Six-state clock model on the strained honeycomb lattice, with J₁, J₂ and J₃

The infinite strained honeycomb lattice has sites (0,0), (0,2), repeated with periods (1,3) and (−1,3), with metric R² = 4x² + y². Each site has an angle φ that is a multiple of 60°, and H = Σ 2J cos(φᵢ − φⱼ), counting each pair once, with couplings labelled by symmetry class.

class | R² | example | pairs per site
1 | 4 | (0,0) to (0,2) | 1/2
2 | 5 | (1,−1) to (0,0) | 1
3 | 13 | (0,0) to (1,3) | 2

Bound the ground-state energy per site, E₀, for (J₁, J₂, J₃) = (3, −2, −1), (3, 2, 1) and (−3, −2, 1).

With spatial averages C = ⟨2cos(φᵢ − φⱼ)⟩, the energy per site is E = (1/2)J₁C₁ + J₂C₂ + 2J₃C₃. An inequality that holds in every state of a small cluster can be averaged over all the cluster's symmetry images. That makes it a linear constraint on these moments in any configuration, periodic or not. Below, a, b, c, … are the values on a cluster's sites, in order, and brackets give the classes of their pairs. Each step adds a constraint that the last optimum violates, and minimizes E again. The steps were picked from a wider search, with the final certificate known.

For (3, −2, −1), E = (3/2)C₁ − 2C₂ − 2C₃. Term by term, E ≥ −11 at the moments (C₁, C₂, C₃) = (−2, 2, 2).
On the triangle a (1,−1), b (0,0), c (0,2) [bc in class 1; ab in 2; ac in 3], with [ab] for 2cos(a − b), −2[ab] − [ac] + [bc] ≥ −4 in all 6³ states, so L₁ = 4 + C₁ − 2C₂ − C₃ ≥ 0. It was −4 at the last optimum; now linear programming gives E ≥ −7 at (−2, 0, 2).
On the sites of L₁, −[ab] − 2[ac] + [bc] ≥ −4 in all 6³ states, so L₂ = 4 + C₁ − C₂ − 2C₃ ≥ 0. It was −2; now E ≥ −17/3 at (−2, 2/3, 2/3).
On the sites of L₁, −[ab] − [ac] + 2[bc] ≥ −4 in all 6³ states, so L₃ = 4 + 2C₁ − C₂ − C₃ ≥ 0. It was −4/3; now E ≥ −11/2 at (−1, 1, 1).
The certificate is E + 11/2 = (5/8)L₁ + (5/8)L₂ + (1/8)L₃, in which no term is negative. From above, a search of periodic cells suggests φ = 300° where y ≡ 0, 14 mod 18; φ = 240° for 3, 17; φ = 180° for 2, 6; φ = 120° for 5, 9; φ = 60° for 8, 12; otherwise φ = 0° (12-site cell). Per cell 2cos(φᵢ − φⱼ) sums to −6 over 6, 12 over 12 and 24 over 24 pairs, which matches the optimum, so E₀ = −11/2.
Relative to the ordering energy (a uniformly random configuration’s energy minus this one’s), 11/2, the gap went 100%, 27%, 3.0%, 0, and dropping one constraint reopens it to 15% (L₁), 15% (L₂) or 3.0% (L₃). For general couplings the multipliers are (4J₃ − J₁ − 6J₂)/8 on L₁, (2J₂ − J₁ − 12J₃)/8 on L₂ and (3J₁ + 2J₂ + 4J₃)/8 on L₃. Varying J₂ alone, the proof holds for −5/2 ≤ J₂ ≤ −7/6. Below −5/2 the structure is beaten by φ = 0° everywhere, with moments (2, 2, 2). Above −7/6 it is beaten by φ = 300° where y ≡ 2 mod 3; otherwise φ = 120° (2-site cell), with moments (−2, −2, 2).

For (3, 2, 1), E = (3/2)C₁ + 2C₂ + 2C₃. With L₁ to L₃, E ≥ −11 at (−2, −2, −2).
On the sites of L₁, [ab] + 2[ac] + [bc] ≥ −4 in all 6³ states, so L₄ = 4 + C₁ + C₂ + 2C₃ ≥ 0. It was −4; now E ≥ −7 at (−2, −2, 0).
On the sites of L₁, 2[ab] + [ac] + [bc] ≥ −4 in all 6³ states, so L₅ = 4 + C₁ + 2C₂ + C₃ ≥ 0. It was −2; now E ≥ −17/3 at (−2, −2/3, −2/3).
On the sites of L₁, [ab] + [ac] + 2[bc] ≥ −4 in all 6³ states, so L₆ = 4 + 2C₁ + C₂ + C₃ ≥ 0. It was −4/3; now E ≥ −11/2 at (−1, −1, −1).
The certificate is E + 11/2 = (5/8)L₄ + (5/8)L₅ + (1/8)L₆. Take φ = 300° where y ≡ 0, 5 mod 9; φ = 180° for 3, 8; otherwise φ = 60° (6-site cell). Per cell 2cos(φᵢ − φⱼ) sums to −3 over 3, −6 over 6 and −12 over 12 pairs, which matches the optimum, so E₀ = −11/2.
Relative to the ordering energy, 11/2, the gap went 100%, 27%, 3.0%, 0, and dropping one constraint reopens it to 15% (L₄), 15% (L₅) or 3.0% (L₆). For general couplings the multipliers are (12J₃ − J₁ − 2J₂)/8 on L₄, (6J₂ − J₁ − 4J₃)/8 on L₅ and (3J₁ − 2J₂ − 4J₃)/8 on L₆. Varying J₃ alone, the proof holds for 7/12 ≤ J₃ ≤ 5/4. Below 7/12 the structure is beaten by φ = 300° where y ≡ 2 mod 3; otherwise φ = 120° (2-site cell), with moments (−2, −2, 2). Above 5/4 it is beaten by φ = 300° where x ≡ 0 mod 2; otherwise φ = 120° (4-site cell), with moments (2, −2, −2).

For (−3, −2, 1), E = −(3/2)C₁ − 2C₂ + 2C₃. With L₁ to L₆, E ≥ −11 at (2, 2, −2).
On the sites of L₁, −2[ab] + [ac] − [bc] ≥ −4 in all 6³ states, so L₇ = 4 − C₁ − 2C₂ + C₃ ≥ 0. It was −4; now E ≥ −7 at (2, 0, −2).
On the sites of L₁, −[ab] + 2[ac] − [bc] ≥ −4 in all 6³ states, so L₈ = 4 − C₁ − C₂ + 2C₃ ≥ 0. It was −2; now E ≥ −17/3 at (2, 2/3, −2/3).
On the sites of L₁, −[ab] + [ac] − 2[bc] ≥ −4 in all 6³ states, so L₉ = 4 − 2C₁ − C₂ + C₃ ≥ 0. It was −4/3; now E ≥ −11/2 at (1, 1, −1).
The certificate is E + 11/2 = (5/8)L₇ + (5/8)L₈ + (1/8)L₉. Take φ = 300° where y ≡ 2 mod 9; φ = 240° for 3; φ = 180° for 5; φ = 120° for 6; φ = 60° for 8; otherwise φ = 0° (6-site cell). Per cell 2cos(φᵢ − φⱼ) sums to 3 over 3, 6 over 6 and −12 over 12 pairs, which matches the optimum, so E₀ = −11/2.
Relative to the ordering energy, 11/2, the gap went 100%, 27%, 3.0%, 0, and dropping one constraint reopens it to 15% (L₇), 15% (L₈) or 3.0% (L₉). As C₂ = 1 − (3/4)L₇ + (1/4)L₈ + (1/4)L₉, any configuration within ε of E₀ has 1 − (6/5)ε ≤ C₂ ≤ 1 + 2ε.

The searches whose results were kept took 0.1 s.